A ground-state bootstrap for the Ising chain with a Dzyaloshinskii–Moriya term

Each site n ∈ ℤ has a spin ½, with Pauli matrices Xₙ, Yₙ, Zₙ, and

H = Σₙ [−XₙXₙ₊₁ + 0.25 ZₙXₙ₊₁ − 0.25 XₙZₙ₊₁ − 1.5 Zₙ].

Without a trial state, bound ⟨Zₙ⟩ and the energy per site, e, in every translation-invariant ground state.

Bounds are rounded outwards (lower ones down, upper ones up). Widths and percentages come from the printed bounds.

A ground state is stationary and no local operator A can lower its energy, so ⟨[H, A]⟩ = 0 and ⟨A†[H, A]⟩ ≥ 0. Here

[H, Xₙ] = 2i(−1.5Yₙ − 0.25Xₙ₋₁Yₙ + 0.25YₙXₙ₊₁),
[H, Yₙ] = 2i(1.5Xₙ + 0.25Xₙ₋₁Xₙ − Xₙ₋₁Zₙ + 0.25Zₙ₋₁Zₙ − 0.25XₙXₙ₊₁ − ZₙXₙ₊₁ − 0.25ZₙZₙ₊₁),
[H, Zₙ] = 2i(Xₙ₋₁Yₙ − 0.25Zₙ₋₁Yₙ + YₙXₙ₊₁ + 0.25YₙZₙ₊₁).

A semidefinite program over locally translation-invariant density matrices on three spins gives only ⟨Zₙ⟩ ≥ −1. Each line adds one equation, or the real part of one inequality, rescaled and with its strings translated to the origin. It was picked for its gain and brevity, from up to 12 violated ones tried at that step. Its value at the previous optimum and the program's new bound follow. Any last steps that gained almost nothing are left out.
- A = 3X₁X₂ + iX₁Y₂: ⟨120Z₁ + 8X₁X₂ + 21X₁Z₂ − 19Z₁X₂ − 36Z₁Z₂ − 6X₁Z₂Z₃⟩ ≥ 36 (was −156.00), and now ⟨Zₙ⟩ ≥ −0.011.
- A = 2X₁ + iY₁ + iY₁Z₂: ⟨2X₁ + 12Z₁ + 16X₁X₂ + 9X₁Z₂ − 7Z₁X₂ + 12Z₁Z₂ − 4X₁Z₃ + 8X₁X₂Z₃ + 2X₁Z₂Z₃ − 2Z₁X₂Z₃⟩ ≥ 24 (was −7.55), and now ⟨Zₙ⟩ ≥ 0.285.
- A = 2X₁ + iY₁: ⟨15Z₁ + 4X₁X₂ + 3X₁Z₂ − 3Z₁X₂⟩ ≥ 12 (was 8.40), and now ⟨Zₙ⟩ ≥ 0.586.
- A = 2X₁X₂ + iX₁Y₂ + iY₁X₂: ⟨48Z₁ + 8X₁X₂ + 6X₁Z₂ − 4Y₁Y₂ − 6Z₁X₂ − 24Z₁Z₂ + X₁Z₃ − Z₁X₃ − 2X₁Z₂Z₃ + 2Z₁Z₂X₃⟩ ≥ 24 (was 20.42), and now ⟨Zₙ⟩ ≥ 0.620.

Starting afresh from ⟨Zₙ⟩ ≤ 1:
- A = X₁Y₂: ⟨X₁ − 4Z₁ + 6X₁X₂ − 6Y₁Y₂ − X₁X₂X₃ − X₁Y₂Y₃ − 4X₁Z₂X₃ − X₁Z₂Z₃⟩ = 0 (was −4.00), and now ⟨Zₙ⟩ ≤ 0.946.
- A = Y₁Z₂: ⟨Z₁ − 6X₁Z₂ − X₁X₂Z₃ + 4X₁Z₂Z₃ − 4Y₁Y₂X₃ − Y₁Y₂Z₃ − Z₁Z₂Z₃⟩ = 0 (was −0.11), and now ⟨Zₙ⟩ ≤ 0.941.
- A = Z₁Y₂: ⟨Z₁ + 6Z₁X₂ + 4X₁Y₂Y₃ − Z₁X₂X₃ − Z₁Y₂Y₃ − 4Z₁Z₂X₃ − Z₁Z₂Z₃⟩ = 0 (was −0.19), and now ⟨Zₙ⟩ ≤ 0.935.

Starting afresh from e ≤ 1.716:
- A = X₁X₂ + iY₁X₂: ⟨24Z₁ + 8X₁X₂ + 3X₁Z₂ − 5Z₁X₂ − 12Z₁Z₂ + 2Z₁Z₂X₃⟩ ≥ 12 (was −33.82), and now e ≤ 0.044.
- A = 2X₂ + 2iY₂ + Z₁X₂: ⟨15Z₁ + 20X₁X₂ + 6X₁Z₂ + 8Y₁Y₂ − 7Z₁X₂ + 12Z₁Z₂ + 2Z₁X₃ − 2Z₁Z₂X₃⟩ ≥ 24 (was −13.12), and now e ≤ −1.266.
- A = Y₁X₂: ⟨X₁ + 4Z₁ − 6X₁X₂ + 6Y₁Y₂ − X₁X₂X₃ + 4X₁Z₂X₃ − Y₁Y₂X₃ − Z₁Z₂X₃⟩ = 0 (was 4.91), and now e ≤ −1.288.

The state may be averaged over complex conjugation and over the Pauli strings that commute with H, which settles many equations. With the remaining ones that fit the window (for single strings A within it), and the inequalities of all A on k adjacent spins, the bounds are as follows. Widths are those of e, relative to the estimate |e| ≈ 1.67193 from the trial state below.

spins | k | equations | ⟨Zₙ⟩ | e | width / |e| | time
3 | 2 | 6 | 0.722 to 0.934 | −1.716 to −1.580 | 8.1% | 0.06 s
4 | 3 | 22 | 0.849 to 0.897 | −1.691 to −1.663 | 1.7% | 0.6 s
5 | 3 | 93 | 0.858 to 0.889 | −1.6804 to −1.668 | 0.74% | 2 s
6 | 3 | 376 | 0.863 to 0.885 | −1.6762 to −1.6700 | 0.37% | 40 s

A matrix-product state of bond dimension 16 has ⟨Zₙ⟩ = 0.8773 and proves e ≤ −1.67193. On five spins:

conditions | ⟨Zₙ⟩
equations only | −0.901 to 0.895
equations, k = 1 | 0.706 to 0.895
equations, k = 2 | 0.771 to 0.895
equations, k = 3 | 0.858 to 0.889
e ≤ −1.67193 only | 0.790 to 0.915
equations, k = 3, e ≤ −1.67193 | 0.858 to 0.881

The interval from commutators, of width 0.031, is 4.0 times narrower than the one from the trial energy, of width 0.125. On five spins positivity alone gives e ≥ −1.6804, and commutators add nothing to these digits. Without a trial state, the best bounds are 0.863 ≤ ⟨Zₙ⟩ ≤ 0.885 and −1.6762 ≤ e ≤ −1.6700. They come from the first table's row for six spins. The programs' certificates are not printed.